Saturation field of competing exchange on the square-octagon lattice with the diameters of its octagons, J = (−1, 0.6, 1)

Spins 1/2 sit on the infinite square-octagon lattice with the diameters of its octagons. Its 2D cell has four sites (A1 to A4), and A4(0,−1) is A4 shifted by (0,−1) cells. Each cell's ten bonds form three symmetry classes:
class 1, J₁ = −1: A1–A2, A1–A3, A2–A4, A3–A4 (making squares)
class 2, J₂ = 0.6: A1–A4(0,−1), A2–A3(1,0) (making dimers)
class 3, J₃ = 1: A1–A4(1,−1), A1–A4(−1,−1), A2–A3(1,1), A2–A3(1,−1) (diameters, making chains)
H = Σ J Sᵢ·Sⱼ − h Σ Sᶻᵢ counts each bond once, with ħ = 1. Bound h*, the least h at which the fully polarized state is a ground state.

Bounds are rounded outwards (lower ones down, upper ones up), and a tiny safety margin can shift even round values. Gaps come from the printed bounds.

Let p₁, p₂, p₃ average the singlet projector Π = 1/4 − S·S by class, and n average ν = 1/2 − Sᶻ. A cell's energy exceeds the polarized state's by 4p₁ − 1.2 p₂ − 4p₃ + 4hn. Since 0 ≤ Πᵢⱼ ≤ νᵢ + νⱼ, and the antiferromagnetic couplings sum to 2.6 at A1, h* ≤ 2.6.

Give a magnon, or one flipped spin, the amplitudes u = 4, 3, 3, 4 on A1, A2, A3, A4, changing sign with each step along the second axis. A bond's Π is then (Δu)²/2, and by class Σ(Δu)² is 4 × 1² = 4, 64 and 2 × 6² + 2 × 8² = 200. So h* ≥ (−4 + 0.6 × 64 + 200)/(2 × 50) = 293/125 = 2.344.

A search for compact bound states of two, three or four magnons found none that beats one magnon.

Spread the coefficients of 4p₁ − 1.2 p₂ − 4p₃ + 4hn over a cluster to make an operator W, perhaps with added terms whose weights cancel over equivalent places. If W ≥ 0, then summing its symmetry copies shows that no state lies below the polarized one, so h* ≤ h. Here is one of 24 clusters tried with tuned weights, the best trade-off of bound and simplicity in its size range:
I, a class-1 bond with two of its eight neighbours and two further sites: A1, A2, A3(1,0), A4(0,−1), A1(1,0), A2(0,−1)
The table has the best h at which a search by Newton's method certified each, to 0.001, with the number of free weights in brackets.
cluster | sites | equal weights | tuned weights | added pair terms | added three-site terms | gap relative to 2.344 | seconds
I | 6 | 3.259 | 2.355 (3) | 2.345 (9) | 2.345 (21) | 0.043% | 0.9

At h = 2.36, number the sites of I from 1 to 6 and share out these weights evenly:
Π, class 1, total 4: 2 over 1–2; 2 over 3–5, 4–6
Π, class 2, total −1.2: −1.2 over 1–4, 2–3
Π, class 3, total −4: −4 over 3–6, 4–5
ν, total 9.44: 0.73 over 1, 2; 4.76 over 3, 4; 3.95 over 5, 6
With 1 to 6 flipped spins, W's lowest levels are 0.0011, 0.029, 0.37, 1.0, 5.1, 9.4. Interval Cholesky factorization proves W ≥ 0.0011 outside the polarized state, where it vanishes, so h* ≤ 2.36. The table's 2.355 comes from a separate certificate at that h, with the weights tuned to seven decimals.

The best upper bound is the table's entry for I with added pair terms, whose certificate isn't printed. So 2.344 ≤ h* ≤ 2.345. The two sides are only 0.001 apart.